A lower bound on the ⁵P energy of Cl¹³⁺, starting from three moments of the distance between electrons

In Cl¹³⁺, N = 4 electrons move around a fixed nucleus of charge Z = 17. In atomic units their nonrelativistic Hamiltonian is H = Σ h_i + Σ 1/r_ij, with h = −½∇² − Z/r and the second sum over the 6 pairs. We bound E, the lowest energy with total spin S = 2, orbital angular momentum L = 1 and even parity, in the continuum and not just in a basis set. H conserves those and the z components of S and L, so we fix them all. States and levels of H always mean those of this sector. Working is shown rounded, but the final bounds have been verified in interval arithmetic from the exact integrals. Bounds on E are rounded outwards, and the windows between them come from the printed numbers. Some other working uses unrounded values, so its last digits may not match, and a number printed as zero may only be small.

Shells and pairs
The levels of h are −Z²/2n², which is −144.5 for the K shell (1s) and −36.125 for the L shell (2s and 2p). Call everything orthogonal to them external, or X. There h ≥ −Z²/18 = −16.06. All the spins are parallel, so the K shell holds at most one electron. The lowest occupation of the shells is KL³, with a one-electron energy of −(7/8)Z² = −252.875. Its only ⁵P term comes from the configuration 1s 2s 2p².

The mean of any function of r₁₂ in a pair state is a combination of the direct and exchange radial integrals F^k and G^k of its k-th Legendre component. For Z = 1 these are:
integral | r₁₂ | 1/r₁₂ | 1/r₁₂²
F⁰(1s,2s) | 1007/162 | 17/81 | 0.09007
G⁰(1s,2s) | −896/19683 | 16/729 | 512/10935
F⁰(1s,2p) | 2549/486 | 59/243 | 0.08833
G¹(1s,2p) | −896/2187 | 112/2187 | 256/3645
F⁰(2s,2p) | 2001/256 | 83/512 | 17/420
G¹(2s,2p) | −837/256 | 45/512 | 3/56
F⁰(2p,2p) | 1815/256 | 93/512 | 11/210
F²(2p,2p) | −165/256 | 45/512 | 2/21

They scale as 1/Z, Z and Z². Here are the pair states at Z = 17, with the mean number of pairs that the ⁵P term has in each.
pair | number | integrals | ⟨r₁₂⟩ | ⟨1/r₁₂⟩ | ⟨1/r₁₂²⟩
1s2s ³S | 1 | F⁰ − G⁰ | 0.3683 | 3.195 | 12.50
1s2p ³P° | 2 | F⁰ − (1/3)G¹ | 0.3166 | 3.837 | 18.76
2s2p ³P° | 2 | F⁰ − (1/3)G¹ | 0.5239 | 2.258 | 6.537
2p² ³P | 1 | F⁰ − (1/5)F² | 0.4246 | 2.789 | 9.633

The upper bound
Summed over the pairs, the repulsion is 3.195 + 2·3.837 + 2·2.258 + 2.789 = 18.17, so the hydrogenic state has the energy −234.70. With Z − q in place of Z in its orbitals, it has −(7/8)(Z² − q²) + 1.069(Z − q). That is least at q = 0.611, and gives E ≤ −235.02. Hydrogenic orbitals with the separate charges 17 for 1s, 16.3 for 2s and 15.6 for 2p, made orthogonal in order of n, give E ≤ −235.29.

A first lower bound
Bazley's inequality says that 1/r₁₂ ≥ Π(Π r₁₂ Π)⁻¹Π for any projector Π on pair states. For each pair we may choose Π according to where the other electrons are, since that commutes with everything that acts on the pair. Take Π to project on the KL or LL pair states, whichever makes the number of K electrons 1, and Π = 0 if neither does. The resulting Hamiltonian conserves the occupation of the shells. With one K electron, each pair within the K and L shells keeps a repulsion of 1/⟨r₁₂⟩. All other pairs keep nothing.

In KL³ the repulsion kept is 2.715 + 2·3.159 + 2·1.909 + 2.355 = 15.21, which gives an energy of −237.67. In KL²X, the K and L electrons must have spin 3/2. Of such terms, 1s 2s 2p ⁴P° keeps the least repulsion, 2.715 + 3.159 + 1.909 = 7.78. In the same way, each other occupation that occurs in the sector has a floor under its energy.
occupation | one-electron energy ≥ | lowest term | repulsion kept | floor
KL²X | −232.81 | 1s 2s 2p ⁴P° | 7.78 | −225.02
KLX² | −212.74 | 1s 2s ³S | 2.71 | −210.02
L³X | −124.43 | – | 0 | −124.43
L²X² | −104.36 | – | 0 | −104.36
Of the remaining occupations that symmetry doesn't rule out, KX³ has the lowest floor, −192.67.
Every floor is higher, so E ≥ −237.67.

Spending the spare energy
The other occupations have energy to spare, and we can trade it for more repulsion in the lowest one. Write V = 1/r₁₂, W = Π(Π r₁₂ Π)⁻¹Π and Q = 1 − Π. Bazley's inequality loses Δ = ΠVΠ − W. For any operator Y, expanding (1 − r₁₂Y)†V(1 − r₁₂Y) ≥ 0 gives V ≥ Y + Y† − Y†r₁₂Y. With Y = (1 − τ)W + τVΠ, that is V ≥ ΠVΠ − (1 − τ)²Δ + τ(QVΠ + ΠVQ). The last term takes the pair out of Π, and we remove it by completing a square with any κ > 0:
V ≥ ΠVΠ − (1 − τ)²Δ − τ²σ²/κ − κQ, where σ² = ΠV²Π − (ΠVΠ)².
The best τ is Δκ/(Δκ + σ²), which recovers τΔ. In return, a pair that is outside Π now attracts with strength κ. We use this only where the other electrons' shells are those of KL³ less a pair in Π, with its own κ and τ for KL and LL pairs, and keep Bazley's inequality elsewhere.

For example, 1s2p ³P° has Δ = 3.837 − 1/0.3166 = 0.678 and σ² = 18.76 − 3.837² = 4.04. For small κ a class of pairs recovers about κΔ²/σ². Q can be divided as well. Let a pair with both electrons external pay κ′ in place of κ. If σ′² is the share of σ² that comes from such states, then σ²/κ becomes (σ² − σ′²)/κ + σ′²/κ′. Finding σ′² takes further exact integrals, beyond the three moments. Summed over the pairs:
pairs | Δ | σ² | σ′² | Δ²/σ²
KL | 1.84 | 10.4 | 2.82 | 0.33
LL | 1.13 | 4.73 | 1.96 | 0.27

Each other occupation pays for every pair whose removal leaves the same shells as removing a pair from KL³. Its spare energy, the height of its floor above −237.67, has to cover both that payment and the gain in the bound.
occupation | spare energy | payment
KL²X | 12.65 | κ_KL + 2κ_LL
KLX² | 27.65 | κ′_LL
L³X | 113.2 | 3κ_KL
L²X² | 133.3 | κ′_KL

The occupation with the least to spare for each payment is KL²X. A unit of its spare energy buys at first 0.33 from KL pairs or 0.27/2 = 0.14 from LL pairs, if κ′ = κ. We optimize the prices in several forms, to two digits, and note which occupation has the least left over.
form | κ_KL | κ_LL | κ′_KL | κ′_LL | least left over | gain
all equal | 3.7 | 3.7 | 3.7 | 3.7 | KL²X | 1.26
only KL pairs | 11 | 0 | 11 | 0 | KL²X | 1.21
only LL pairs | 0 | 5.9 | 0 | 5.9 | KL²X | 0.66
κ′ = κ in each class | 7.2 | 2 | 7.2 | 2 | KL²X | 1.40
all free | 6.8 | 2.1 | 130 | 26 | KL²X | 1.64

The proof
KL pairs: σ²/κ is 7.54/6.8 + 2.82/130 = 1.13, so take τ = 0.62 ≈ 1.84/(1.84 + 1.13). The loss is 0.38²·1.84 + 0.62²·1.13 = 0.700.
LL pairs: σ²/κ is 2.77/2.1 + 1.96/26 = 1.39, so take τ = 0.45 ≈ 1.13/(1.13 + 1.39). The loss is 0.55²·1.13 + 0.45²·1.39 = 0.625.
So KL³ keeps a repulsion of 18.17 − 1.32 = 16.85, for an energy of −236.03. After paying, the lowest other floors are −225.02 − 6.8 − 2·2.1 = −236.02 for KL²X, −210.02 − 26 = −236.02 for KLX² and −104.36 − 130 = −234.36 for L²X².

Result
−236.03 ≤ E ≤ −235.29. The window of 0.74 is 4.1% of the hydrogenic state's repulsion, where Bazley's inequality alone left 2.38.